Choosing moments to bound the energy of a wheel with 7 spokes in the Hubbard model

The eight sites have one orbital each, and the 14 bonds are 1–2–…–8, 1–7, 1–8, 2–8, 3–8, 4–8, 5–8 and 6–8. The Hamiltonian is H = −t Σ hᵢⱼ + U Σ nᵢ↑nᵢ↓, where hᵢⱼ = Σσ (c†ᵢσ cⱼσ + h.c.) hops along a bond. Here t = 1 and U = 6, so energies are in units of t.

E₀ is the lowest energy of this finite lattice model with four electrons. Which of 10 families of constraints raise a lower bound on it most cheaply?

Bounds are rounded outwards (lower ones down, upper ones up), and in the table of candidates, shares between 1.5% and 2% are rounded down. Unless stated otherwise, gaps and percentages come from the printed numbers.

The one-electron levels are −3.828, −1.247 (twice), 0.445 (twice), 1.802 (twice) and 1.828, so four free electrons leave an open shell, with two in the two orbitals at −1.247, at a total of −10.15. With the interaction, the best determinant found, with Sᶻ = 1, gives E₀ ≤ −8.0866, and a Lanczos vector of spin 1 over 784 determinants gives E₀ ≤ −8.7885. Their difference, 0.7019, serves as the correlation energy.

A ground state makes the matrix ⟨A†B⟩ positive semidefinite for A, B in any list of operators, and has ⟨A†(Σnᵢ − 4)⟩ = 0, so the least ⟨H⟩ under these conditions is a lower bound. The first list has 1, cᵢσ, nᵢ, nᵢ↑nᵢ↓, cᵢ↑cᵢ↓, the spins Sᵢ and their adjoints. Averaging over spin rotations and the 14 permutations of the sites that preserve H leaves 29 unknown moments, and the bound is −10.1509, which up to rounding is no better than dropping the interaction. No state has the optimal moments found. They make site 8 empty, single and double with probabilities p₀ = 0.354, p₁ = 0.646 and p₂ = 0.000, for which Cauchy–Schwarz limits √(⟨h₁₈⟩² + ⟨h₂₈⟩² + ⟨h₃₈⟩² + ⟨h₄₈⟩² + ⟨h₅₈⟩² + ⟨h₆₈⟩² + ⟨h₇₈⟩²) to √(8p₁)(√p₀ + √p₂) = 1.35, yet they have √(0.707² + 0.707² + 0.707² + 0.707² + 0.707² + 0.707² + 0.707²) = 1.87.

At site 1 the equations of motion are
  [c₁↑, H] = −c₂↑ − c₇↑ − c₈↑ + 6n₁↓c₁↑,
  [n₁↓c₁↑, H] = 6n₁↓c₁↑ − (n₁↓c₂↑ − S⁻₁c₂↓ + c†₂↓c₁↑c₁↓) − (n₁↓c₇↑ − S⁻₁c₇↓ + c†₇↓c₁↑c₁↓) − (n₁↓c₈↑ − S⁻₁c₈↓ + c†₈↓c₁↑c₁↓).
They suggest some of these 10 candidates, each taken together with adjoints, spin-rotated images and i ↔ j:
- Hubbard operators: nᵢ↓cᵢ↑ on the 8 sites
- bond hops: c†ᵢσ cⱼσ′ on the 14 bonds
- bond pairs: cᵢσ cⱼσ′ on the 14 bonds
- spin-dressed electrons: Sᶻᵢcⱼ↑ + S⁻ᵢcⱼ↓ on the 14 bonds
- charge-dressed electrons: nᵢcⱼ↑ on the 14 bonds
- assisted hops: Σσ (nᵢ,−σ − ½)c†ᵢσ cⱼσ on the 14 bonds
- spin-dressed Hubbard operators: Sᶻᵢ(nⱼ↓ − ½)cⱼ↑ + S⁻ᵢ(nⱼ↑ − ½)cⱼ↓ on the 14 bonds
- distant spin dressings: Sᶻᵢcₖ↑ + S⁻ᵢcₖ↓ on the 14 pairs i, k two bonds apart
- distant charge dressings: nᵢcₖ↑ on the 14 pairs i, k two bonds apart
- two-site density matrices: ρ ⪰ 0 on the 14 bonds

Each round tries every candidate left. The table gives the share of the remaining gap that it closes, and in brackets the moments that it adds. Of those that close at least 2% and a third of the round's largest share, the best per added moment is kept. A row ends when its family is kept. We stop after six rounds. Figures for sets whose bounds aren't printed use unrounded values.

candidate | round 1 | round 2 | round 3 | round 4 | round 5 | round 6
Hubbard operators | 46% (9)
bond hops | 28% (52) | 18% (49) | 10% (39) | 3% (32) | 6% (32) | 5% (24)
bond pairs | 0% (29) | 13% (26) | 11% (21) | 1% (21) | 0% (21) | 0% (16)
spin-dressed electrons | 0% (48) | 58% (52)
charge-dressed electrons | 21% (47) | 26% (51) | 20% (76) | 20% (96) | 22% (129)
assisted hops | 10% (98) | 19% (91) | 7% (88) | 0.3% (88) | 3% (79) | 3% (60)
spin-dressed Hubbard operators | 0% (54) | 28% (52) | 24% (74) | 26% (117)
distant spin dressings | 0% (46) | 51% (51) | 62% (83)
distant charge dressings | 0% (42) | 17% (47) | 13% (87) | 16% (92) | 20% (129) | 49% (83)
two-site density matrices | 5% (5) | 18% (0) | 14% (0) | 1% (0) | 1% (0) | 1.7% (0)

round | added | moments | largest block | seconds for the kept set | E₀ ≥ | gap/correlation energy
1 | Hubbard operators | 38 | 10 | 0.04 | −9.5278 | 105%
2 | spin-dressed electrons | 90 | 25 | 0.08 | −9.0998 | 44%
3 | distant spin dressings | 173 | 39 | 0.3 | −8.9056 | 17%
4 | spin-dressed Hubbard operators | 290 | 54 | 0.5 | −8.8756 | 12%
5 | charge-dressed electrons | 419 | 68 | 1.3 | −8.8564 | 9.7%
6 | distant charge dressings | 502 | 78 | 1.7 | −8.8231 | 4.9%

The spin-dressed electrons work together with the Hubbard operators: they raise the bound by under 0.001 in round 1, but by 0.4280 in round 2. Once the spin-dressed electrons are in, the gain from assisted hops falls from 0.143 to 0.023. Leaving one family out of the final set multiplies its gap by 23 (Hubbard operators), 4.9 (spin-dressed electrons), 4.1 (distant spin dressings), 1.37 (spin-dressed Hubbard operators), 2.0 (charge-dressed electrons) and 1.96 (distant charge dressings).

Here are some uncertified moments of the optima found, beside the symmetry-averaged trial state's. Spin correlations are left out where the energy needn't fix them yet.

moment | round 1 | round 2 | round 6 | trial state
⟨n₁⟩ | 0.498 | 0.492 | 0.490 | 0.489
⟨n₈⟩ | 0.512 | 0.553 | 0.571 | 0.576
⟨n₁↑n₁↓⟩ | 0.005 | 0.010 | 0.012 | 0.013
⟨n₈↑n₈↓⟩ | 0.029 | 0.038 | 0.042 | 0.043
⟨h₁₂⟩ | 0.774 | 0.749 | 0.726 | 0.726
⟨h₁₈⟩ | 0.641 | 0.641 | 0.641 | 0.643
⟨S₁·S₂⟩ | – | −0.022 | −0.039 | −0.037
⟨S₁·S₈⟩ | – | −0.066 | −0.060 | −0.062

The mean occupations per one-electron orbital, each rounded on its own, are:

level | round 1 | round 2 | round 6 | trial state
−3.828 | 1.921 | 1.906 | 1.891 | 1.897
−1.247 | 1.032 | 1.012 | 0.991 | 0.988
0.445 | 0.000 | 0.014 | 0.034 | 0.030
1.802 | 0.000 | 0.008 | 0.016 | 0.018
1.828 | 0.014 | 0.027 | 0.029 | 0.031

With the multipliers checked in interval arithmetic, the families kept give −8.8231 ≤ E₀ ≤ −8.7885. For other values of U, here is the bracket with the first list and Hubbard operators, and the share of it that one more family closes.

U | −8 | −2 | 1 | 2 | 4 | 8 | 16
E₀ ≤ | −19.566 | −11.734 | −9.816 | −9.535 | −9.099 | −8.560 | −8.063
E₀ ≥ | −20.355 | −12.183 | −10.006 | −9.880 | −9.677 | −9.423 | −9.240
bond hops | 2% | 7% | 22% | 21% | 19% | 18% | 21%
bond pairs | 0% | 0% | 21% | 19% | 16% | 12% | 8%
spin-dressed electrons | 11% | 29% | 61% | 59% | 58% | 59% | 62%
charge-dressed electrons | 46% | 36% | 23% | 23% | 24% | 28% | 35%
assisted hops | 2% | 0% | 12% | 13% | 16% | 21% | 24%
spin-dressed Hubbard operators | 8% | 2% | 21% | 22% | 24% | 32% | 45%
distant spin dressings | 7% | 33% | 70% | 66% | 58% | 44% | 30%
distant charge dressings | 16% | 42% | 21% | 20% | 19% | 15% | 11%
two-site density matrices | 6% | 3% | 31% | 28% | 22% | 15% | 9%